Weighted clusters for the spin-1/2 Heisenberg model on a bond-depleted diamond lattice, J = (1, −0.3, 0.3)

Spins 1/2 sit on an infinite diamond lattice with 1/6 of its bonds removed. Its 3D cell has six sites (A1, A2, B1 to B4), and B3(0,1,0) is B3 shifted by (0,1,0) cells. Each cell's ten bonds form three symmetry classes:
class 1, J₁ = 1: B1–B2, B3–B4 (making dimers)
class 2, J₂ = −0.3: A1–B1, A1–B3(0,1,0), A2–B2(−1,0,0), A2–B4(0,−1,−1) (making three-site paths)
class 3, J₃ = 0.3: A1–B1(−1,0,0), A1–B3, A2–B2, A2–B4(0,0,−1) (making three-site paths)
H = Σ J Sᵢ·Sⱼ counts each bond once, with ħ = 1. Bound the ground-state energy per site, e.

Bounds are rounded outwards (lower ones down, upper ones up). Unless stated otherwise, gaps and percentages come from the printed numbers.

Let c₁, c₂, c₃ be the means of ⟨S·S⟩ over each class. Then e = (1/3)c₁ − 0.2 c₂ + 0.2 c₃. Adding angular momenta shows c₁ ≥ −3/4 on a bond, −c₂ ≥ −1/4 on a bond and c₁ + c₃ ≥ −1 on a two-arm star (B1, B2, A1(1,0,0)). Multiplying by 2/15, 0.2 and 0.2 and summing gives e ≥ −0.3500.

Any state bounds e from above. These repeat a unit along the given cell vectors, perhaps with commuting or disjoint gates on top, so that interval arithmetic can evaluate them on the infinite lattice.
optimized unit | repeated by | e ≤
twelve unentangled spins | (1,1,0) (1,−1,0) (0,1,1) | −0.1833
twelve spins with 20 commuting gates exp(−iθSᶻSᶻ), one a bond, in local axes | (1,1,0) (1,−1,0) (0,1,1) | −0.2851
two 12-site clusters | (2,0,0) (0,2,0) (0,1,1) | −0.2863
one 12-site cluster joined by three 4-site gates | (1,1,0) (1,−1,0) (0,1,1) | −0.2886

For Anderson's cluster bound, spread one cell's total couplings, 2 for c₁, −1.2 for c₂ and 1.2 for c₃, over the matching terms in a cluster, to make an operator W. Averaged over its symmetry copies, ⟨W⟩ = 6e in the ground state, so e ≥ λ/6 for its lowest eigenvalue λ. The weights can be tuned, and other terms added with weights that cancel over equivalent places, since neither changes that average. These are five of 46 clusters tried with tuned weights, each the best trade-off of bound and simplicity in its size range, except V, picked as a weaker contrast:
I, a class-1 bond with its four neighbours: B1, B2, A1, A2(1,0,0), A2, A1(1,0,0)
II, a class-1 bond with its four neighbours and two further sites: B1, B2, A1, A2(1,0,0), A2, A1(1,0,0), B3(1,0,0), B4(0,0,−1)
III, a class-1 bond with its four neighbours and four further sites: B1, B2, A1, A2(1,0,0), A2, A1(1,0,0), B1(−1,0,0), B2(1,0,0), B3(1,0,0), B4(0,0,−1)
IV, B1 with its three neighbours and eight further sites: B1, A1, A1(1,0,0), B2, A2, A2(1,0,0), B1(−1,0,0), B1(1,0,0), B3, B3(1,0,0), B3(1,1,0), B2(1,0,0)
V, A1 with its four neighbours and eight further sites: A1, B1, B3(0,1,0), B3, B1(−1,0,0), A1(−1,0,0), A1(0,−1,0), B2, B4(0,1,0), B4, B2(−1,0,0), A2, A2(0,1,1)

The table has certified lower bounds on e, with the number of free weights in brackets. The gap is from a row's best bound to the best trial state's energy, relative to that energy's magnitude, 0.2886.
cluster | sites | bonds by class | equal weights | tuned weights | added pair terms | added four-site terms | gap | seconds
I | 6 | 1+2+2 | −0.3052 | none free | none free | none free | 5.8% | <0.1
II | 8 | 1+2+4 | −0.3451 | −0.3031 (1) | none free | none free | 5.0% | 0.1
III | 10 | 1+2+6 | −0.3606 | −0.3022 (2) | −0.3022 (3) | none free | 4.7% | 0.1
IV | 12 | 2+4+6 | −0.3314 | −0.3014 (9) | −0.3002 (27) | not run | 4.0% | 1
V | 13 | 4+6+4 | −0.3049 | −0.3025 (4) | −0.3003 (8) | not run | 4.1% | 0.9
On IV, tuned weights close 70% of the gap from −0.3314 and added pair terms 2.8%.

Number the sites of IV from 1 to 12. Each row's terms share its weight evenly.
for | terms | equal weight | mean in a ground state of that W | tuned weight
c₁ | 1–4 | 1 | −0.688 | 1.93
c₁ | 8–12 | 1 | −0.729 | 0.07
c₂ | 1–2 | −0.3 | 0.099 | −0.61
c₂ | 3–8 | −0.3 | 0.088 | −0.08
c₂ | 3–11 | −0.3 | 0.217 | −0.03
c₂ | 4–6 | −0.3 | 0.149 | −0.48
c₃ | 1–3 | 0.2 | −0.121 | 0.55
c₃ | 2–7 | 0.2 | −0.492 | 0.03
c₃ | 2–9 | 0.2 | −0.492 | 0.03
c₃ | 3–10 | 0.2 | −0.612 | 0.03
c₃ | 4–5 | 0.2 | −0.202 | 0.51
c₃ | 6–12 | 0.2 | −0.108 | 0.05
Equal weights let c₃ be −0.612 on 3–10 but −0.108 on the equivalent 6–12. Tuning gives these two terms the weights 0.030 and 0.050, and both means become −0.282 in a mixture of the tuned W's lowest states. For total Sᶻ = 0, 1, 2, 3, 4, W's lowest levels are −1.8082, −1.8082, −1.7992, −1.7399, −1.6452, and no other sector goes below the least of them. With these rounded weights, interval Cholesky factorization proves W ≥ −1.8082, so e ≥ −0.3014.

That optimum still tells apart operators that the lattice makes equivalent. Added terms equalize the sets (a), (b) and (c) in turn, each the best of up to four tried, using six of the 18 further free weights.
set | added terms | mean just before its turn | weight
(a) | S·S on 1–7 | −0.100 | −0.008
(a) | S·S on 1–8 | −0.094 | 0.004
(a) | S·S on 4–12 | −0.094 | 0.02
(a) | S·S on 10–11 | −0.374 | −0.016
(b) | S·S on 1–10 | 0.109 | −0.013
(b) | S·S on 7–9 | 0.250 | 0.013
(c) | S·S on 1–9 | −0.099 | −0.01
(c) | S·S on 1–11 | −0.087 | 0.035
(c) | S·S on 8–10 | −0.182 | −0.025
The twelve earlier weights are now 1.927, 0.073, −0.617, −0.095, −0.051, −0.437, 0.546, 0.034, 0.035, 0.045, 0.491, 0.049. With this rounding, W ≥ −1.8032, so e ≥ −0.3006, a gain of 0.0008. With unrounded weights, the three steps bring 50%, 27% and 23% of the gain. The table's −0.3002 comes from a separate certificate, with all 27 free weights tuned to seven decimals.

The best lower bound is the table's entry for IV with added pair terms, whose certificate isn't printed. So −0.3002 ≤ e ≤ −0.2886, which is 0.1053 to 0.1169 below the unentangled state's −0.1833. Quantum Monte Carlo on 1536 sites at temperature 1/40 gives an uncertified −0.2913 ± 0.0001, 77% of the way from the lower bound to the upper.
uncertified mean | optimum of cluster IV | best trial state | difference × coefficient in e
c₁ | −0.6406 | −0.6532 | −0.0042
c₂ | 0.1649 | 0.1263 | 0.0077
c₃ | −0.2684 | −0.2282 | 0.0080
The last column adds up to 0.0115, which differs from cluster IV's gap of 0.0116 owing to rounding.

Retuning cluster IV, without added terms, at other values of J₂ gives these bounds, beside its uncertified means:
J₂ | e ≥ | c₁ | c₂ | c₃
−0.9 | −0.3799 | −0.58 | 0.21 | −0.29
−0.7 | −0.3520 | −0.59 | 0.20 | −0.29
−0.5 | −0.3255 | −0.61 | 0.19 | −0.29
−0.1 | −0.2819 | −0.66 | 0.11 | −0.28
0.1 | −0.2825 | −0.66 | −0.14 | −0.27
0.5 | −0.3563 | −0.53 | −0.40 | −0.22
Used as a trial state at another J₂, the original ground state has energy e + ((2/3)c₂)(J₂ + 0.3), which can't be below that row's bound. Since e ≤ −0.2886, J₂ = −0.1 gives c₂ ≥ (−0.2819 + 0.2886)/(2/15) ≥ 0.050 and J₂ = −0.9 gives c₂ ≤ (−0.3799 + 0.2886)/(−0.4) ≤ 0.229.